Checking a proposed bound for a cluster–Ising model on a strip of three triangles

Each site has a spin ½ with Pauli matrices X, Y, Z, and a string is a product of these. A bound on the lowest eigenvalue E₀ is claimed by adding the numbered lines. Is the proof sound, and is the claim true?
  (a) H = −X₁Z₂Z₃ − 4Z₁X₂Z₃Z₄ − Z₁Z₂X₃Z₄Z₅ − 4Z₂Z₃X₄Z₅ − Z₃Z₄X₅ − 2Y₁Y₂ − Y₁Y₃ − Y₂Y₃ − 3Y₂Y₄ − Y₃Y₄ − Y₃Y₅ − 2Y₄Y₅
    (1) −2Y₁Y₂ − 4Z₂Z₃X₄Z₅ ≥ −2√5, as these anticommute
    (2) −X₁Z₂Z₃ − 3Y₂Y₄ ≥ −√10, as these anticommute
    (3) −Y₁Y₃ ≥ −1
    (4) −Y₂Y₃ − Z₃Z₄X₅ ≥ −√2, as these anticommute
    (5) −4Z₁X₂Z₃Z₄ − Y₄Y₅ ≥ −√17, as these anticommute
    (6) −Y₃Y₄ ≥ −1
    (7) −Z₁Z₂X₃Z₄Z₅ ≥ −1
    (8) −Y₃Y₅ ≥ −1
    Claim: E₀ ≥ −4 − √2 − 2√5 − √10 − √17
  (b) H = −X₁Z₂Z₃ − Z₁X₂Z₃Z₄ − Z₁Z₂X₃Z₄Z₅ − Z₂Z₃X₄Z₅ − Z₃Z₄X₅ − 2Z₁Z₂ − 2Z₁Z₃ − 2Z₂Z₃ − 2Z₂Z₄ − 2Z₃Z₄ − 2Z₃Z₅ − 2Z₄Z₅
    (1) −2Z₁Z₂ − 2Z₁Z₃ − X₁Z₂Z₃ ≥ −3, as these anticommute
    (2) −2Z₂Z₃ ≥ −2
    (3) −2Z₂Z₄ − Z₁X₂Z₃Z₄ ≥ −√5, as these anticommute
    (4) −2Z₃Z₄ − Z₁Z₂X₃Z₄Z₅ ≥ −√5, as these anticommute
    (5) −Z₃Z₄X₅ − 2Z₃Z₅ ≥ −√5, as these anticommute
    (6) −Z₂Z₃X₄Z₅ − 2Z₄Z₅ ≥ −√5, as these anticommute
    Claim: E₀ ≥ −5 − 4√5

Proved bounds are rounded outwards (lower ones down, upper ones up). Percentages come from the rounded numbers as printed.

(a) Line by line:
(1) (−2Y₁Y₂ − 4Z₂Z₃X₄Z₅)² = 20, so the minimum is −2√5.
(2) (−X₁Z₂Z₃ − 3Y₂Y₄)² = 10, so the minimum is −√10.
(3) (−Y₁Y₃)² = 1, so the minimum is −1.
(4) (−Y₂Y₃ − Z₃Z₄X₅)² = 2, so the minimum is −√2.
(5) (−4Z₁X₂Z₃Z₄ − Y₄Y₅)² = 17, so the minimum is −√17.
(6) (−Y₃Y₄)² = 1, so the minimum is −1.
(7) (−Z₁Z₂X₃Z₄Z₅)² = 1, so the minimum is −1.
(8) (−Y₃Y₅)² = 1, so the minimum is −1.
The left sides add up to H − (−Y₄Y₅), not to H. With the missing term bounded by its size, the argument proves only E₀ ≥ −2√5 − √10 − 1 − √2 − √17 − 1 − 1 − 1 − 1 = −5 − √2 − 2√5 − √10 − √17 ≥ −18.1718, against the claimed −4 − √2 − 2√5 − √10 − √17 ≈ −17.1717.

For an upper bound, start from the state with Z₁X₂Z₃Z₄ = Y₂Y₄ = Y₃Y₄ = Z₂Z₃X₄Z₅ = Z₁Z₂X₃Z₄Z₅ = 1. With c = cos θ and s = sin θ, U = exp(iθG/2) has U†PU = cP + i·sPG if P anticommutes with G. Apply U in turn for
  G = Y₁Z₂X₃X₄Z₅, c₁ = 4/5, s₁ = 3/5
  G = Z₁X₂X₃Z₄Y₅, c₂ = 4/5, s₂ = 3/5
Only products of the fixed strings have nonzero means in the starting state, so ⟨X₁Z₂Z₃⟩ = ⟨Z₃Z₄X₅⟩ = 0, ⟨Z₁X₂Z₃Z₄⟩ = c₂ = 4/5, ⟨Z₁Z₂X₃Z₄Z₅⟩ = ⟨Y₂Y₃⟩ = ⟨Y₂Y₄⟩ = ⟨Y₃Y₄⟩ = 1, ⟨Z₂Z₃X₄Z₅⟩ = c₁ = 4/5, ⟨Y₁Y₂⟩ = ⟨Y₁Y₃⟩ = s₁ = 3/5, ⟨Y₃Y₅⟩ = ⟨Y₄Y₅⟩ = s₂ = 3/5. This gives ⟨H⟩ = −4·(4/5) − 1 − 4·(4/5) − 2·(3/5) − 3/5 − 1 − 3 − 1 − 3/5 − 2·(3/5) = −16. That does not contradict the claim.

On any set of mutually anticommuting strings P, Σ⟨P⟩² ≤ 1, because the operator Σ⟨P⟩P has the mean Σ⟨P⟩² and squares to that same number. These inequalities can be added with weights. The weighted sets
  3 × {X₁Z₂Z₃, Y₂Y₄}
  2 × {X₁Z₂Z₃, Y₃Y₄}
  2 × {Z₃Z₄X₅, Y₂Y₃}
  3 × {Z₃Z₄X₅, Y₂Y₄}
  6 × {Z₂Z₃X₄Z₅, Y₁Y₂}
  3 × {Z₂Z₃X₄Z₅, Y₁Y₃}
  2 × {Z₁Z₂X₃Z₄Z₅}
  3 × {Z₁X₂Z₃Z₄, Y₃Y₅}
  6 × {Z₁X₂Z₃Z₄, Y₄Y₅}
add up to 5⟨X₁Z₂Z₃⟩² + 9⟨Z₁X₂Z₃Z₄⟩² + 2⟨Z₁Z₂X₃Z₄Z₅⟩² + 9⟨Z₂Z₃X₄Z₅⟩² + 5⟨Z₃Z₄X₅⟩² + 6⟨Y₁Y₂⟩² + 3⟨Y₁Y₃⟩² + 2⟨Y₂Y₃⟩² + 6⟨Y₂Y₄⟩² + 2⟨Y₃Y₄⟩² + 3⟨Y₃Y₅⟩² + 6⟨Y₄Y₅⟩² ≤ 30. By Cauchy–Schwarz, with each squared coupling divided by its coefficient in that sum,
  ⟨H⟩² ≤ 30·(1/5 + 16/9 + 1/2 + 16/9 + 1/5 + 4/6 + 1/3 + 1/2 + 9/6 + 1/2 + 1/3 + 4/6) = 806/3,
so E₀ ≥ −16.3911. The claim is true, though its proof was not sound.

Hence −16.3911 ≤ E₀ ≤ −16, a gap of 2.4% of the trial energy's depth below the spectrum's mean (at 0). Numerically (uncertified) E₀ ≈ −16.2236, so the upper bound has 57% of the slack.

(b) Line by line:
(1) Z₁Z₂ and Z₁Z₃ commute, and leave the cross term 2(−2Z₁Z₂)(−2Z₁Z₃) = 8Z₂Z₃. The square is 9 + 8Z₂Z₃, so the minimum is −√17, not −3.
(2) (−2Z₂Z₃)² = 4, so the minimum is −2.
(3) (−2Z₂Z₄ − Z₁X₂Z₃Z₄)² = 5, so the minimum is −√5.
(4) (−2Z₃Z₄ − Z₁Z₂X₃Z₄Z₅)² = 5, so the minimum is −√5.
(5) (−Z₃Z₄X₅ − 2Z₃Z₅)² = 5, so the minimum is −√5.
(6) (−Z₂Z₃X₄Z₅ − 2Z₄Z₅)² = 5, so the minimum is −√5.
The left sides add up to H. With line (1) corrected, the argument proves only E₀ ≥ −√17 − 2 − √5 − √5 − √5 − √5 = −2 − 4√5 − √17 ≥ −15.0674, against the claimed −5 − 4√5 ≈ −13.9443.

For an upper bound, take these blocks side by side (unnormalized, with Z = 1 on ↑):
  |↑↓⟩ − |↓↑⟩ + 7|↓↓⟩ on sites 1 and 2, with ⟨Z₁⟩ = ⟨Z₂⟩ = −49/51, ⟨X₁Z₂⟩ = −14/51, ⟨Z₁X₂⟩ = 14/51, ⟨Z₁Z₂⟩ = 47/51
  |↓↑↓⟩ − |↓↓↑⟩ − 7|↓↓↓⟩ on sites 3, 4 and 5, with ⟨Z₃⟩ = −1, ⟨Z₄⟩ = −49/51, ⟨Z₃Z₄⟩ = ⟨Z₃Z₅⟩ = 49/51, ⟨Z₄Z₅⟩ = 47/51, ⟨X₃Z₄Z₅⟩ = 0, ⟨Z₃X₄Z₅⟩ = −14/51, ⟨Z₃Z₄X₅⟩ = 14/51
A term's mean is the product of its parts' means in the blocks. This gives ⟨H⟩ = −(−14/51)·(−1) − (14/51)·(49/51) − (−49/51)·(−14/51) − 14/51 − 2·(47/51) − 2·(−49/51)·(−1) − 2·(−49/51)·(−1) − 2·(−49/51)·(−49/51) − 2·(49/51) − 2·(49/51) − 2·(47/51) ≤ −14.2952. That is below the claimed bound, so the claim is false.

Hence −15.0674 ≤ E₀ ≤ −14.2952, a gap of 5.4% of the trial energy's depth below the spectrum's mean (at 0). Numerically E₀ ≈ −14.4834, so the lower bound has 76% of the slack.